Testing ten moments of two boson modes

The a are boson annihilation operators. Does any state have these means?
  (a) ⟨a₁⟩ = 0.15, ⟨a₁²⟩ = −0.3, ⟨a₁³⟩ = 0.1, ⟨a₂²⟩ = 0.8, ⟨a₁†a₁⟩ = 0.25, ⟨a₂†a₂⟩ = 0.7, ⟨a₁²a₂²⟩ = −0.5, ⟨a₂†²a₁⟩ = −0.2, ⟨a₁†²a₁²⟩ = 0.1, ⟨a₂†²a₂²⟩ = 0.8
  (b) ⟨a₁⟩ = −0.2, ⟨a₁²⟩ = −0.6, ⟨a₁³⟩ = −0.1, ⟨a₂²⟩ = 0.9, ⟨a₁†a₁⟩ = 0.4, ⟨a₂†a₂⟩ = 0.35, ⟨a₁²a₂²⟩ = −0.2, ⟨a₂†²a₁⟩ = 0.1, ⟨a₁†²a₁²⟩ = 0.4, ⟨a₂†²a₂²⟩ = 0.9
  (c) ⟨a₁⟩ = −0.65, ⟨a₁²⟩ = 0.4, ⟨a₁³⟩ = −0.1, ⟨a₂²⟩ = 0.4, ⟨a₁†a₁⟩ = 0.15, ⟨a₂†a₂⟩ = 0.3, ⟨a₁²a₂²⟩ = 0, ⟨a₂†²a₁⟩ = 0.7, ⟨a₁†²a₁²⟩ = 0.2, ⟨a₂†²a₂²⟩ = 0.6
  (d) ⟨a₁⟩ = −0.2, ⟨a₁²⟩ = 0.1, ⟨a₁³⟩ = 0.5, ⟨a₂²⟩ = −0.2, ⟨a₁†a₁⟩ = 0.25, ⟨a₂†a₂⟩ = 2.05, ⟨a₁²a₂²⟩ = 0.2, ⟨a₂†²a₁⟩ = 0.7, ⟨a₁†²a₁²⟩ = 0.2, ⟨a₂†²a₂²⟩ = 2

(a) For A = x₁ + x₂·a₁† + x₃·a₁² + x₄·a₂†² with real x, every state has ⟨A†A⟩ = xᵀMx ≥ 0. Here Mᵢⱼ is the real part of ⟨Oᵢ†Oⱼ⟩, for the operators O in A. The given means are real, so the adjoint of each operator has the same mean:
  M₁₁ = 1; M₁₂ = ⟨a₁⟩; M₁₃ = ⟨a₁²⟩; M₁₄ = ⟨a₂²⟩
  M₂₂ = 1 + ⟨a₁†a₁⟩; M₂₃ = ⟨a₁³⟩; M₂₄ = ⟨a₂†²a₁⟩
  M₃₃ = ⟨a₁†²a₁²⟩; M₃₄ = ⟨a₁²a₂²⟩
  M₄₄ = 2 + 4⟨a₂†a₂⟩ + ⟨a₂†²a₂²⟩
With the given numbers, M = [[1, 0.15, −0.3, 0.8], [0.15, 1.25, 0.1, −0.2], [−0.3, 0.1, 0.1, −0.5], [0.8, −0.2, −0.5, 5.6]]. No principal 2 × 2 minor is negative. Completing squares,
  20xᵀMx = 2(−3x₁ + x₂ + x₃ − 5x₄)² + (1/2)(2x₁ + 9x₂ − 14x₄)² − (1/4)(−23x₂ + 12x₄)² + (459/4)x₂².

The squared forms are independent, so a negative coefficient makes xᵀMx negative for some x, and no state has these means. For example, A = 2 − a₁† + 6a₁² demands 5 − 4⟨a₁⟩ + 24⟨a₁²⟩ + ⟨a₁†a₁⟩ − 12⟨a₁³⟩ + 36⟨a₁†²a₁²⟩ ≥ 0, but 5 − 4·0.15 + 24·(−0.3) + 0.25 − 12·0.1 + 36·0.1 = −0.15.

(b) With the given numbers, M = [[1, −0.2, −0.6, 0.9], [−0.2, 1.4, −0.1, 0.1], [−0.6, −0.1, 0.4, −0.2], [0.9, 0.1, −0.2, 4.3]]. Completing squares,
  10xᵀMx = (1/4)(−6x₁ − x₂ + 4x₃ − 2x₄)² + (1/4)(2x₁ − 7x₂ + 12x₄)² + (1/6)(3x₂ + 43x₄)² − (1813/6)x₄².

No state has these means: A = 4 + a₁† + 5a₁² − a₂†² demands 19 + 8⟨a₁⟩ + 40⟨a₁²⟩ + ⟨a₁†a₁⟩ − 8⟨a₂²⟩ + 4⟨a₂†a₂⟩ − 2⟨a₂†²a₁⟩ + 10⟨a₁³⟩ − 10⟨a₁²a₂²⟩ + 25⟨a₁†²a₁²⟩ + ⟨a₂†²a₂²⟩ ≥ 0, but 19 + 8·(−0.2) + 40·(−0.6) + 0.4 − 8·0.9 + 4·0.35 − 2·0.1 + 10·(−0.1) − 10·(−0.2) + 25·0.4 + 0.9 = −0.3.

(c) With the given numbers, M = [[1, −0.65, 0.4, 0.4], [−0.65, 1.15, −0.1, 0.7], [0.4, −0.1, 0.2, 0], [0.4, 0.7, 0, 3.8]]. Completing squares,
  20xᵀMx = (4x₁ − x₂ + 2x₃)² + (1/4)(4x₁ − 9x₂ + 8x₄)² + (1/28)(7x₂ + 128x₄)² − (3676/7)x₄².

No state has these means: A = 3 + 2a₁† − 4a₁² − a₂†² demands 15 + 12⟨a₁⟩ − 24⟨a₁²⟩ + 4⟨a₁†a₁⟩ − 6⟨a₂²⟩ + 4⟨a₂†a₂⟩ − 4⟨a₂†²a₁⟩ − 16⟨a₁³⟩ + 8⟨a₁²a₂²⟩ + 16⟨a₁†²a₁²⟩ + ⟨a₂†²a₂²⟩ ≥ 0, but 15 + 12·(−0.65) − 24·0.4 + 4·0.15 − 6·0.4 + 4·0.3 − 4·0.7 − 16·(−0.1) + 16·0.2 + 0.6 = −0.4.

(d) With the given numbers, M = [[1, −0.2, 0.1, −0.2], [−0.2, 1.25, 0.5, 0.7], [0.1, 0.5, 0.2, 0.2], [−0.2, 0.7, 0.2, 12.2]]. Completing squares,
  20xᵀMx = (x₁ + 5x₂ + 2x₃ + 2x₄)² + (1/19)(19x₁ − 9x₂ − 6x₄)² + (1/21489)(11x₂ + 2262x₄)² − (4828/1131)x₂².

No state has these means: A = 1 + 2a₁† − 4a₁² demands 5 + 4⟨a₁⟩ − 8⟨a₁²⟩ + 4⟨a₁†a₁⟩ − 16⟨a₁³⟩ + 16⟨a₁†²a₁²⟩ ≥ 0, but 5 + 4·(−0.2) − 8·0.1 + 4·0.25 − 16·0.5 + 16·0.2 = −0.4.